Three strictly correlated electrons in a dot of 12 squares

In the continuous plane, the density ρ is constant on unit squares, listed with their lowest corners: A (1,0) 0.15, B (0,1) 0.45, C (1,1) 0.2, D (2,1) 0.35, E (0,2) 0.3, F (1,2) 0.1, G (2,2) 0.35, H (3,2) 0.15, J (4,2) 0.1, K (5,2) 0.3, L (0,3) 0.25, M (1,3) 0.3. Pairs at distance d repel with w = 1/d. V is the least mean repulsion of any plan, a joint distribution of the 3 positions with density ρ.

Bounds on V are rounded outwards (lower ones down, upper ones up). Gaps come from the printed numbers.

With ∫rρ = (6, 6.75) and ∫r²ρ = 36.90, the mean d² of a pair is at most (36.90 − 81.56/3) ≈ 9.71, which would need a fixed centre of mass. As w is falling and convex in d², V ≥ 0.962.

A plan on cell centres becomes a continuous one, with the same distances, when all particles slide together across their cells. This one gives V ≤ 1.225:
probability | cells | d² | repulsion, rounded
0.1 | AEG | 5, 5, 4 | 0.44721 + 0.44721 + 0.50000 = 1.39442
0.05 | AGL | 5, 10, 5 | 0.44721 + 0.31623 + 0.44721 = 1.21065
0.3 | BDM | 4, 5, 5 | 0.50000 + 0.44721 + 0.44721 = 1.39442
0.05 | BFJ | 2, 17, 9 | 0.70711 + 0.24254 + 0.33333 = 1.28298
0.05 | BFK | 2, 26, 16 | 0.70711 + 0.19612 + 0.25000 = 1.15323
0.05 | BGK | 5, 26, 9 | 0.44721 + 0.19612 + 0.33333 = 0.97666
0.15 | CHL | 5, 5, 10 | 0.44721 + 0.44721 + 0.31623 = 1.21065
0.05 | CJL | 10, 5, 17 | 0.31623 + 0.44721 + 0.24254 = 1.00598
0.05 | DEK | 5, 10, 25 | 0.44721 + 0.31623 + 0.20000 = 0.96344
0.15 | EGK | 4, 25, 9 | 0.50000 + 0.20000 + 0.33333 = 1.03333

For a lower bound, take any plan and round each coordinate up or down at random, independently and without bias, to a mesh of spacing h. That adds a variance of h²/6 on average, so if w″ ≤ κ the repulsion rises by at most κh²/6 for each pair and axis, or κh² in all. Lowering 1/d to (3c² − d²)/(2c³) for d < c makes κ = 2/c³. Whatever the plan, each cell's weight goes equally to its corners, giving node occupations m. So for any potential u on the nodes, the rounded plan costs at least the mesh bound, Σmu + min(repulsion − Σu), minimized over all their configurations. For h = 1 and c = 2.6, with an optimal u rounded:
y = 0, x = 1, 2: m = 0.0375, 0.0375; u = 0.267, 0.291
y = 1, x = 0, 1, 2, 3: m = 0.1125, 0.2, 0.175, 0.0875; u = 0.323, 0.458, 0.487, 0.373
y = 2, x = 0, 1, 2, 3, 4, 5, 6: m = 0.1875, 0.2625, 0.25, 0.2125, 0.0625, 0.1, 0.075; u = 0.421, 0.551, 0.595, 0.475, 0.281, 0.133, 0.011
y = 3, x = 0, 1, 2, 3, 4, 5, 6: m = 0.1375, 0.2375, 0.1875, 0.125, 0.0625, 0.1, 0.075; u = 0.37, 0.515, 0.55, 0.423, 0.259, 0.118, 0
y = 4, x = 0, 1, 2: m = 0.0625, 0.1375, 0.075; u = 0.253, 0.347, 0.351
Rounded down, Σmu is 1.2187 and the minimum is −0.1591, with particles at (1, 1), (4, 2) and (1, 4).

Finer meshes, with upper bounds from sliding plans across cells of side h (the best of which stands for V in gap/V), give
h | nodes | c | mesh bound | κh², rounded up | V ≥ | V ≤ | gap/V | time
1 | 23 | 2.6 | 1.059 | 0.114 | 0.945 | 1.225 | 24% | 0.02 s
1/2 | 69 | 2.3 | 1.122 | 0.042 | 1.080 | 1.180 | 8.6% | 0.06 s
1/3 | 139 | 2.1 | 1.143 | 0.024 | 1.119 | 1.171 | 4.5% | 0.3 s
1/4 | 233 | 2.1 | 1.145 | 0.014 | 1.131 | 1.168 | 3.2% | 1 s
1/6 | 493 | 2 | 1.1527 | 0.0070 | 1.1457 | 1.1653 | 1.7% | 16 s

Averages over the finest plan (uncertified):
one electron in | the others' centre | nearest neighbour
A, around (1.5, 0.5) | (1.8, 2.7) | 2.3
B, around (0.5, 1.5) | (2.5, 2.6) | 2.1
C, around (1.5, 1.5) | (2.3, 2.9) | 2.1
D, around (2.5, 1.5) | (1.5, 2.6) | 2.1
E, around (0.5, 2.5) | (3.1, 2.1) | 2.0
F, around (1.5, 2.5) | (2.5, 1.9) | 2.0
G, around (2.5, 2.5) | (1.8, 2.1) | 2.0
H, around (3.5, 2.5) | (1.0, 2.2) | 2.4
J, around (4.5, 2.5) | (1.1, 2.2) | 3.0
K, around (5.5, 2.5) | (1.3, 2.2) | 3.5
L, around (0.5, 3.5) | (2.3, 1.9) | 2.2
M, around (1.5, 3.5) | (1.8, 1.6) | 2.2